Raising a lower bound a few operators at a time: 3 electrons in 3 orbitals of the cyclopentadienyl radical

The cyclopentadienyl radical (C₅H₅, SMILES C1=CC=C[CH]1, with its heavy atoms numbered from the left). Bond lengths in Å: C2–C3 1.46; C3–C4 1.37; C4–C5 1.42. We keep 3 electrons in 3 localized ROHF/6-31G* orbitals of the doublet, and freeze the other 32. Filled in the mean field: 1 = π(C3–C4). Half filled: 2 = p(C2) + p(C3) − p(C5). Empty: 3 = π*(C3–C4–C5).

Let a_p and b_p remove an up and a down electron from orbital p, and E_pq = a_p†a_q + b_p†b_q. Then H = Σ h_pq E_pq + ½ Σ (pq|rs) (E_pq E_rs − δ_qr E_ps) is defined by these rounded integrals, with h_pq = h_qp and (pq|rs) = (qp|rs) = (rs|pq). Any others are set to zero. That can drop small repulsion integrals, apart from their mean field, which we add to h. With that and the rounding, this H is only a model of the active space. Energies are in millihartree.
h11 = −1107, h22 = −892, h33 = −701, h12 = 13, h13 = 38, h23 = −62
(11|11) = 433, (11|22) = 308, (11|33) = 421, (22|22) = 370, (22|33) = 330, (33|33) = 436
(12|12) = 49, (13|13) = 101, (23|23) = 65
(11|12) = 11, (11|13) = −35, (11|23) = 52, (22|12) = −23, (22|13) = 18, (22|23) = −36, (33|12) = 8, (33|13) = −24, (33|23) = 43
(12|13) = 42, (12|23) = 41, (13|23) = 10

E₀ is the lowest energy of this finite-basis H for 3 electrons with total spin 1/2. ⟨H⟩ is linear in the moments γ_pq = ⟨E_pq⟩ and Γ(pq|rs) = ⟨E_pq E_rs⟩ − δ_qr γ_ps, the spin-free one- and two-electron reduced density matrices (RDMs). As H is real, we can take the state to be real, with γ_pq = γ_qp and Γ(pq|rs) = Γ(rs|pq) = Γ(qp|sr). Minimizing ⟨H⟩ over all values of the moments that meet a chosen set of necessary conditions is a semidefinite program, and gives a lower bound (the variational 2-RDM method, or bootstrap).

Our operators are the excitations E_pq, the triplet excitations M_pq = √6 b_p†a_q, the singlet pairs S_pq = b_q a_p + b_p a_q, the triplet pairs T_pq = √6 a_q a_p, the hole pairs S† and T†, and c_p = √2 a_p and c†. The square roots only clear fractions. Averaging a state over all directions of its spin leaves γ and Γ unchanged, so we always do so, for trial states too. Then γ and Γ determine the averages of our operators' products. Normal ordering gives
⟨E_pq†E_rs⟩ = δ_pr γ_qs + Γ(qp|rs)
⟨M_pq†M_rs⟩ = 3δ_pr γ_qs − Γ(qp|rs) − 2Γ(qs|rp)
⟨S_pq†S_rs⟩ = Γ(pr|qs) + Γ(ps|qr)
For holes, add 2δ_pq w_rs + 2δ_rs w_pq − δ_ps w_rq − δ_rq w_ps to each Γ(pq|rs), where w = δ − γ.

The N-representability conditions that we impose are:
- Sum rules, two for the number of electrons and one for the total spin: R = Σ γ_pp − 3, R_pq = Σ_r Γ(pq|rr) − 2γ_pq and V = Σ Γ(pq|qp) are zero.
- Box bounds: 0 ≤ γ_pp ≤ 2, 0 ≤ Γ(pp|qq) ≤ 4, and any other γ is within ±1 and Γ within ±2.
- ⟨A†A⟩ ≥ 0 for each single operator A above.
- The square O†O has ⟨O†O⟩ ≥ 0 for every real combination O of the operators in a chosen basis, so that their moment matrix ⟨A†B⟩ is positive semidefinite. It has a block for each type of operator, and the constant 1 counts as type E. Complete blocks give the P (S, T), Q (S†, T†) and G (E, M) conditions.

This H is small enough to diagonalize, so we do that first. To make a trial state, we take the main kets of the exact lowest state, and optimize and round their amplitudes. This trial state, which we don't normalize, gives an upper bound. In its kets, pq creates the singlet pair a_p†b_q† + a_q†b_p†, pp creates a_p†b_p†, and a lone p creates a_p†.
ψ = 100|11 2⟩ − 13|33 2⟩ − 12|12 3⟩ + 7|22 1⟩ + 7|22 3⟩ − 5|13 2⟩
Its energy is U ≈ −2129.285, and its correlation energy, counted from its first ket, is 23. The orbitals hold 1.93, 1.01 and 0.06 electrons. By the gap we mean U minus the lower bound, and by a gain or loss a rise or fall of the lower bound. We also solve with complete blocks beforehand, and use that bound and E₀ to judge our progress and decide when to stop.

We start with the operators that come nearest to annihilating ψ, those whose ⟨A†A⟩ in ψ is under 0.5 times its average over all states with this number and spin:
Block E: E12, E13, E23, E33
Block M: M11, M12, M13, M23, M33
Block S: all but S11 and S12
Block S†: all but S23† and S33†
Block T: T13, T23
Block T†: T12†, T13†
Block c: c3
Block c†: c1†
The bound is then −2724.

At each step we look for single operators or small groups that would rule out the current minimizer, and shortlist them, mainly by cheap estimates that use ψ. We try each candidate by solving again, and keep the one that raises the bound most per operator. Those that we show or work through are picked afterwards: the winner, and a sample that favours large gains and violations. Choices are made before rounding, and ties or very near ties are broken arbitrarily. Gains, losses and computed bounds follow from the rounded gaps, so a very small gain or loss shows as zero. Moments, matrix entries, weights and other diagnostics are each rounded from unrounded values, so they can disagree in the last digits, or show as zero when small. Numbers are computed in floating point unless they are called proved. Proved bounds are rounded outwards, and the windows between them come from the printed numbers, as do percentages. By the minimizer we mean the optimal moments, taken near their analytic centre if they aren't unique.

The dual solution is a certificate: it writes ⟨H⟩ as the bound plus nonnegative terms, such as weighted squares. A term's slack is its value in ψ, so the slacks add up to the gap and show where the bound, or ψ, falls short. In a tight certificate, an operator's square can therefore have a large weight only if the operator nearly annihilates ψ. A certificate's split into squares isn't unique, so squares that we quote in different places can come from different splits.

Step 1. The gap is 595. We try 23 candidates.
Terms with most slack, taking at most one from each block: 101(2 + Γ(13|13)) has 177; 84(2 + Γ(12|13)) has 162.
The off-diagonal moments that lower the minimizer's energy most, relative to ψ, are Γ(13|13) = −2 (−0.25 in ψ; coefficient 101 in ⟨H⟩, counting every term with this moment), Γ(12|13) = −2 (−0.07 in ψ; coefficient 84 in ⟨H⟩), Γ(12|23) = −2 (−0.21 in ψ; coefficient 82 in ⟨H⟩) and γ13 = −1 (0.02 in ψ; coefficient 76 in ⟨H⟩).
As a check, we then solve for each operator not yet in block E, with these gains: the constant → 42; E11 → 42; E21 → 317; E22 → 42; E31 → 394; E32 → 180.
And for each not yet in block M: M21 → 196; M22 → 195; M31 → 392; M32 → 110.
And for each not yet in block S: S11 → 386; S12 → 198.
And for each not yet in block S†: S23† → 320; S33† → 259.
And for each not yet in block T: T12 → 35.
And for each not yet in block T†: T23† → 83.
And for each not yet in block c: c1 → 37; c2 → 0.
And for each not yet in block c†: c2† → 2; c3† → 30.
The best of these is also the best of our candidates. We keep E31, which moves an electron from π(C3–C4) to π*(C3–C4–C5).

Step 2. The gap is 200.8. We try 16 candidates.
Slack in each block or other part of the certificate, leaving out any that rounds to zero: box bounds 149, E 35, M 11, S 4, S† 2.
Off the diagonal, the energy is lowered most by Γ(12|23) = −2 (−0.21 in ψ; coefficient 82 in ⟨H⟩), Γ(12|13) = −0.61 (−0.07 in ψ; coefficient 84 in ⟨H⟩), γ12 = −1 (−0.08 in ψ; coefficient 26 in ⟨H⟩) and Γ(11|12) = −0.99 (−0.07 in ψ; coefficient 22 in ⟨H⟩).
As a check, we then solve for each operator not yet in block E, with these gains: the constant → 3.8; E11 → 2.7; E21 → 159.4; E22 → 6.3; E32 → 117.4.
And for each not yet in block M: M21 → 51.5; M22 → 149.1; M31 → 8.7; M32 → 14.8.
And for each not yet in block S: S11 → 27.1; S12 → 146.5.
And for each not yet in block S†: S23† → 171.6; S33† → 8.7.
And for each not yet in block T: T12 → 25.4.
And for each not yet in block T†: T23† → 62.2.
And for each not yet in block c†: c2† → 1.0; c3† → 0.0.
The best of these is also the best of our candidates. We keep S23†. To see why S12† and S23† go together, note that S12†|12 3⟩ = 2 S23†|11 2⟩ and S12†|13 2⟩ = −S23†|11 2⟩. In ψ, |12 3⟩, |13 2⟩ and |11 2⟩ have amplitudes −12, −5 and 100, so they cancel in S12† + 0.19 S23†. Its square averages to 0.0091 in ψ, against 0.051 for S12† alone. The new certificate has S23† in the square of S12† + 0.45 S23† + 0.31 S11† + …, with weight 90, and its cross terms with S23† supply all of the coefficient 82 of Γ(12|23) in ⟨H⟩.

If a square averages to −v at the minimizer, forcing it up to zero should raise the bound by about kv²/2, where k is its stiffness. A new operator often gains more than that, since it allows other squares too. One extra solve gives the stiffness of every square: 1/k = gᵀ(∇²Φ)⁻¹g, where g is the gradient of that average with respect to the independent moments, and Φ = −μ Σ log det is the interior-point solver's barrier, summed over the blocks and scalar inequalities, at the central path's point with μ = gap/200.

Step 3. The gap is 29.20. We try 14 candidates, and show 9.
(a) The minimizer has γ13 = −0.33 (0.02 in ψ; coefficient 76 in ⟨H⟩), γ11 = 1.87, γ33 = 0.11, Γ(12|21) = −0.88, Γ(12|23) = −0.31 and Γ(23|32) = −0.07. For O = E23 + 0.5 E21,
⟨O†O⟩ = [γ33 + Γ(23|32)] + 0.25[γ11 + Γ(12|21)] + [γ13 + Γ(12|23)] = 0.04 + 0.25 − 0.64 = −0.35, against 0.11 in ψ.
Adding E21 would give the enlarged matrix the lowest eigenvalue −0.30, whose eigenvector's square has stiffness 150, which suggests a gain of 6.8. It gains 14.21.
(b) The minimizer has γ13 = −0.33 (0.02 in ψ; coefficient 76 in ⟨H⟩). For A = S11†, B = S13† and C = S33†,
⟨A†A⟩ = 4 − 4γ11 + 2Γ(11|11) = 0.05
⟨A†B⟩ = −2γ13 + 2Γ(11|13) = −0.02, ⟨B†B⟩ = 2 − γ11 − γ33 + Γ(11|33) + Γ(13|31) = 0.11
⟨A†C⟩ = 2Γ(13|13) = −0.90, ⟨B†C⟩ = −2γ13 + 2Γ(13|33) = 0.74, ⟨C†C⟩ = 4 − 4γ33 + 2Γ(33|33) = 3.67
So O = A − 0.7B + 0.4C has ⟨O†O⟩ = −0.42, against 0.34 in ψ.
Adding S33† would give eigenvalue −0.32 and stiffness 160, so we expect 8.2. It gains 13.02.
Gains from other candidates: E22 → 6.37; E32 → 2.64; M22 → 3.95; M22, M31 and M32 → 17.24; M31 → 7.48; M32 → 4.20; S12 → 10.79.
We keep E21. Note that E23|12 3⟩ = E21|11 2⟩ and E23|13 2⟩ = E21|11 2⟩. In ψ, |12 3⟩, |13 2⟩ and |11 2⟩ have amplitudes −12, −5 and 100, so they cancel in E23 + 0.17 E21. Its square averages to 0.0091 in ψ, against 0.044 for E23 alone. The new certificate has E21 in the square of E23 + 0.96 E13 + 0.33 E12 + 0.31 E21 + …, with weight 67, and its cross terms with E21 supply 41 of the coefficient 76 of γ13 in ⟨H⟩.

Step 4. The gap is 14.99. We try 15 candidates, and show 8.
Slack by part: E 8.0, M 2.9, S 0.4, S† 3.3, T 0.4.
(a) The minimizer has Γ(13|13) = −0.49 (−0.25 in ψ; coefficient 101 in ⟨H⟩), Γ(11|11) = 1.80 (1.91 in ψ), γ11 = 1.896, γ33 = 0.08 and Γ(33|33) = 0.01. For O = S11† + 0.3 S33†,
⟨O†O⟩ = [4 − 4γ11 + 2Γ(11|11)] + 0.09[4 − 4γ33 + 2Γ(33|33)] + 1.2Γ(13|13) = 0.02 + 0.33 − 0.59 = −0.24, against 0.13 in ψ.
Adding S33† would give eigenvalue −0.25 and stiffness 220, so we expect 6.9. It gains 9.57.
(b) The minimizer has Γ(13|13) = −0.49 (−0.25 in ψ; coefficient 101 in ⟨H⟩) and Γ(13|22) = −0.08 (0.03 in ψ; coefficient 36 in ⟨H⟩). For A = E13, B = E22, C = E31 and D = E11,
⟨A†A⟩ = γ33 + Γ(13|31) = 0.131
⟨A†B⟩ = Γ(13|22) = −0.080, ⟨B†B⟩ = γ22 + Γ(22|22) = 1.073
⟨A†C⟩ = Γ(13|13) = −0.492, ⟨B†C⟩ = Γ(13|22) = −0.080, ⟨C†C⟩ = γ11 + Γ(13|31) = 1.95
⟨A†D⟩ = γ13 + Γ(11|13) = −0.102, ⟨B†D⟩ = Γ(11|22) = 1.920, ⟨C†D⟩ = Γ(11|13) = −0.05, ⟨D†D⟩ = γ11 + Γ(11|11) = 3.70
So O = A + 0.4B + 0.26C − 0.2D has ⟨O†O⟩ = −0.015, against 0.054 in ψ.
Adding E11 and E22 would give eigenvalue −0.037 and stiffness 1100, so we expect 0.75. They gain 1.49, and separately they gain 0.17 and 0.53.
Gains from other candidates: the constant → 0.28; E32 → 0.75; M22 → 0.85; M31 → 5.52; S11 → 5.51; S12 → 0.70.
We keep S33†, which puts a singlet pair into π*(C3–C4–C5). Note that S11†|33 2⟩ = S33†|11 2⟩. These kets have amplitudes −13 and 100 in ψ, so they cancel in S11† + 0.13 S33†. Its square averages to 0.019 in ψ, against 0.083 for S11† alone. The new certificate has S33† in the square of S11† + 0.25 S22† + 0.23 S12† + 0.18 S33† + …, with weight 54, and its cross terms with S33† supply 39 of the coefficient 101 of Γ(13|13) in ⟨H⟩.

Step 5. The gap is 5.42. We try 18 candidates.
Slack by part: E 2.5, M 0.7, S 0.2, S† 1.6, T 0.4.
As a check, we then solve for each operator not yet in block E, with these gains: the constant → 0.03; E11 → 0.03; E22 → 0.08; E32 → 0.68.
And for each not yet in block M: M21 → 0.04; M22 → 0.02; M31 → 0.18; M32 → 0.01.
And for each not yet in block S: S11 → 1.25; S12 → 0.28.
And for each not yet in block T: T12 → 0.02.
The best of these is also the best of our candidates. We keep S11, which takes a singlet pair from π(C3–C4). Note that S33|33 2⟩ = S11|11 2⟩. These kets have amplitudes −13 and 100 in ψ, so they cancel in S33 + 0.13 S11. Its square averages to 0 in ψ, against 0.064 for S33 alone. The new certificate has S11 in the square of S33 + 0.33 S23 − 0.25 S13 + 0.17 S11 + …, with weight 48, and its cross terms with S11 supply 33 of the coefficient 101 of Γ(13|13) in ⟨H⟩.

Step 6. The gap is 4.17. We try 12 candidates, and show 5.
Terms with most slack: the square of E23 + 0.25 E13 + 0.21 E21 + 0.07 E12 + … with weight 106 has 1.1; the square of S12† + 0.42 S11† + 0.25 S23† − 0.2 S22† + … with weight 88 has 1.0; the square of T13 + 0.35 T23 with weight 26 has 0.9.
(a) The minimizer has Γ(13|13) = −0.31 (−0.25 in ψ; coefficient 101 in ⟨H⟩). For A = M13, B = M31, C = M22 and D = M21,
⟨A†A⟩ = 3γ33 − 2Γ(11|33) − Γ(13|31) = 0.1824
⟨A†B⟩ = −3Γ(13|13) = 0.933, ⟨B†B⟩ = 3γ11 − 2Γ(11|33) − Γ(13|31) = 5.78
⟨A†C⟩ = −2Γ(12|23) − Γ(13|22) = 0.369, ⟨B†C⟩ = −2Γ(12|23) − Γ(13|22) = 0.37, ⟨C†C⟩ = 3γ22 − 3Γ(22|22) = 2.97
⟨A†D⟩ = −3Γ(12|13) = 0.186, ⟨B†D⟩ = −2Γ(11|23) − Γ(12|31) = −0.01, ⟨C†D⟩ = 3γ12 − 3Γ(12|22) = 0.00, ⟨D†D⟩ = 3γ11 − 2Γ(11|22) − Γ(12|21) = 2.87
So O = A − 0.15B − 0.1C − 0.06D has ⟨O†O⟩ = −0.013, against 0.0086 in ψ.
Adding M21, M22 and M31 would give eigenvalue −0.020 and stiffness 3600, so we expect 0.72. They gain 0.75, though none of them helps alone.
(b) The minimizer has Γ(13|13) = −0.31 (−0.25 in ψ; coefficient 101 in ⟨H⟩). For A = M13, B = M31 and C = M22,
⟨A†A⟩ = 3γ33 − 2Γ(11|33) − Γ(13|31) = 0.1824
⟨A†B⟩ = −3Γ(13|13) = 0.9332, ⟨B†B⟩ = 3γ11 − 2Γ(11|33) − Γ(13|31) = 5.776
⟨A†C⟩ = −2Γ(12|23) − Γ(13|22) = 0.3695, ⟨B†C⟩ = −2Γ(12|23) − Γ(13|22) = 0.369, ⟨C†C⟩ = 3γ22 − 3Γ(22|22) = 2.969
So O = A − 0.15B − 0.11C has ⟨O†O⟩ = −0.00079, against 0.022 in ψ.
Adding M22 and M31 would give eigenvalue −0.0084 and stiffness 4300, so we expect 0.15. They gain 0.16, though neither helps alone.
Gains from other candidates: E32 → 0.56; M21 and M22 → 0.00; S12 → 0.84.
We keep S12. Note that S23|12 3⟩ = S12|11 2⟩ and S23|13 2⟩ = S12|11 2⟩. In ψ, |12 3⟩, |13 2⟩ and |11 2⟩ have amplitudes −12, −5 and 100, so they cancel in S23 + 0.17 S12. Its square averages to 0.016 in ψ, against 0.048 for S23 alone. The new certificate has S12 in the square of S33 + 0.42 S23 + 0.36 S22 + 0.11 S12 + …, with weight 42, and its cross terms with S12 supply 19 of the coefficient 20 of Γ(13|23) in ⟨H⟩.

Step 7. The gap is 3.33. We try 17 candidates, and show 5.
(a) The minimizer has Γ(13|13) = −0.32 (−0.25 in ψ; coefficient 101 in ⟨H⟩). For A = M13, B = M31, C = M21 and D = M22,
⟨A†A⟩ = 3γ33 − 2Γ(11|33) − Γ(13|31) = 0.176
⟨A†B⟩ = −3Γ(13|13) = 0.958, ⟨B†B⟩ = 3γ11 − 2Γ(11|33) − Γ(13|31) = 5.80
⟨A†C⟩ = −3Γ(12|13) = 0.198, ⟨B†C⟩ = −2Γ(11|23) − Γ(12|31) = −0.01, ⟨C†C⟩ = 3γ11 − 2Γ(11|22) − Γ(12|21) = 2.90
⟨A†D⟩ = −2Γ(12|23) − Γ(13|22) = 0.333, ⟨B†D⟩ = −2Γ(12|23) − Γ(13|22) = 0.33, ⟨C†D⟩ = 3γ12 − 3Γ(12|22) = 0.00, ⟨D†D⟩ = 3γ22 − 3Γ(22|22) = 2.98
So O = A − 0.16B − 0.1C − 0.1D has ⟨O†O⟩ = −0.019, against 0.015 in ψ.
Adding M21, M22 and M31 would give eigenvalue −0.025 and stiffness 7500, so we expect 2.3. They gain 1.90, and separately they gain 0.13, 0.01 and 0.08.
(b) The minimizer has Γ(11|11) = 1.932 (1.907 in ψ). For A = M11, B = M12 and C = M21,
⟨A†A⟩ = 3γ11 − 3Γ(11|11) = 0.009
⟨A†B⟩ = 3γ12 − 3Γ(11|12) = −0.028, ⟨B†B⟩ = 3γ22 − 2Γ(11|22) − Γ(12|21) = 0.11
⟨A†C⟩ = −3Γ(11|12) = 0.192, ⟨B†C⟩ = −3Γ(12|12) = 0.00, ⟨C†C⟩ = 3γ11 − 2Γ(11|22) − Γ(12|21) = 2.90
So O = A + 0.2B − 0.07C has ⟨O†O⟩ = −0.010, against 0.051 in ψ.
Adding M21 would give eigenvalue −0.012 and stiffness 1000, so we expect 0.07. It gains 0.13.
Gains from other candidates: M22 and M31 → 0.86; M31 → 0.08; M32 → 0.01.
We keep M21, M22 and M31. The new certificate has M31 in the square of M13 − 0.14 M31 + 0.12 M12 − 0.12 M22 + …, with weight 91, and its cross terms with M31 supply 77 of the coefficient 101 of Γ(13|13) in ⟨H⟩.

With 9 operators added, the bound is −2130.710 and the gap is 1.425. We stop here, because little is left to gain in this way.

To judge what completing one block would gain, we can add up kv²/2 over the negative eigenvectors that it would have at the last minimizer:
block | lowest eigenvalue | Σ kv²/2 | gain
E | 0 | 0 | 0.000
M | −0.00069 | 0.008 | 0.026
T | 0.013 | 0 | 0.000
T† | 0.028 | 0 | 0.000
Completing every block, which gives all of P, Q and G, would leave a gap of 1.399. Adding the T1 and T2 conditions as well, ⟨O†O + OO†⟩ ≥ 0 for every cubic O, would leave 0.074.

To see which of the first 6 choices still matter, we take each out of the final basis in turn:
operators | gain when added | loss if removed now
E31 | 394 | 0.000
S23† | 171.6 | 2.37
E21 | 14.21 | 0.000
S33† | 9.57 | 0.976
S11 | 1.25 | 2.15
S12 | 0.84 | 1.99

For a proof in whole numbers, we take the conditions that we chose, and leave out operators or split blocks wherever that loses little. We then search for whole numbers near their sum-of-squares certificate for 40⟨H⟩, by lattice reduction and simulated annealing, having found nothing good enough for 10⟨H⟩ or 20⟨H⟩. Each Gram matrix Z below is given by its lower triangle. It is positive semidefinite, since in Gaussian elimination no pivot is negative, and a zero pivot has only zeros beside it, and so Σ Z_AB ⟨A†B⟩ ≥ 0.

M13: 3644
M31: −512 72
M22: −413 58 47
M12: 399 −56 −45 46
M11: 270 −38 −30 31 23
M21: −256 36 29 −28 −19 18
M23: −212 30 24 −24 −15 15 17
Pivots: 3644, 0.06, 0.18, 1.9, 0.84, 0, 1.8

S13: 6965
S23: −56 3614
S22: 445 −1088 1152
S33: −210 410 585 723
S12: 44 518 −3 191 103
S11: −76 206 42 127 49 28
Pivots: 6965, 3614, 798, 19, 0.15, 0.09

S12†: 2881
S22†: −335 2010
S13†: 2041 339 1871
S11†: 335 406 −1 783
S23†: 427 −21 244 166 83
S33†: 54 65 5 115 25 17
Pivots: 2881, 1971, 257, 115, 0.19, 0.04

Sum rules: −21441 R + 7647 R11 − 584 R12 − 1100 R13 + 1757 R22 + 1700 R23 + 7780 R33 − 540 V
Subtract the averages of all these from 40⟨H⟩. For example, these coefficients of 40⟨H⟩ split as follows:
γ12: 1040 = 360 (M) − 488 (S†) + 1168 (sum rules)
γ13: 3040 = 1710 (M) − 870 (S†) + 2200 (sum rules)
γ23: −4960 = 2538 (M) − 4098 (S†) − 3400 (sum rules)
Γ(11|12): 880 = −72 (M) + 196 (S) + 1340 (S†) − 584 (sum rules)
Γ(12|13): 3360 = 1872 (M) + 824 (S) + 664 (S†)
Γ(12|21): 1960 = 56 (M) + 103 (S) + 2881 (S†) − 1080 (sum rules)
Γ(12|22): −1840 = 96 (M) − 12 (S) − 1340 (S†) − 584 (sum rules)
Γ(12|23): 3280 = 1390 (M) + 1036 (S) + 854 (S†)
Γ(13|13): 4040 = 3072 (M) + 508 (S) + 460 (S†)
Γ(13|31): 4040 = −3716 (M) + 6965 (S) + 1871 (S†) − 1080 (sum rules)
The remainder is −85233 + 9Γ(11|33), which by the box bounds is at least −85233.
So E₀ ≥ −85233/40. The computed bound was −2130.710, so this shorter proof gives up 0.115.

With the trial state, we have proved −2130.825 ≤ E₀ ≤ −2129.284, a window of 1.541, or 6.7% of ψ's correlation energy. Our earlier diagonalization gave E₀ ≈ −2129.359, so the lower bound is off by 1.466 and the upper by 0.075.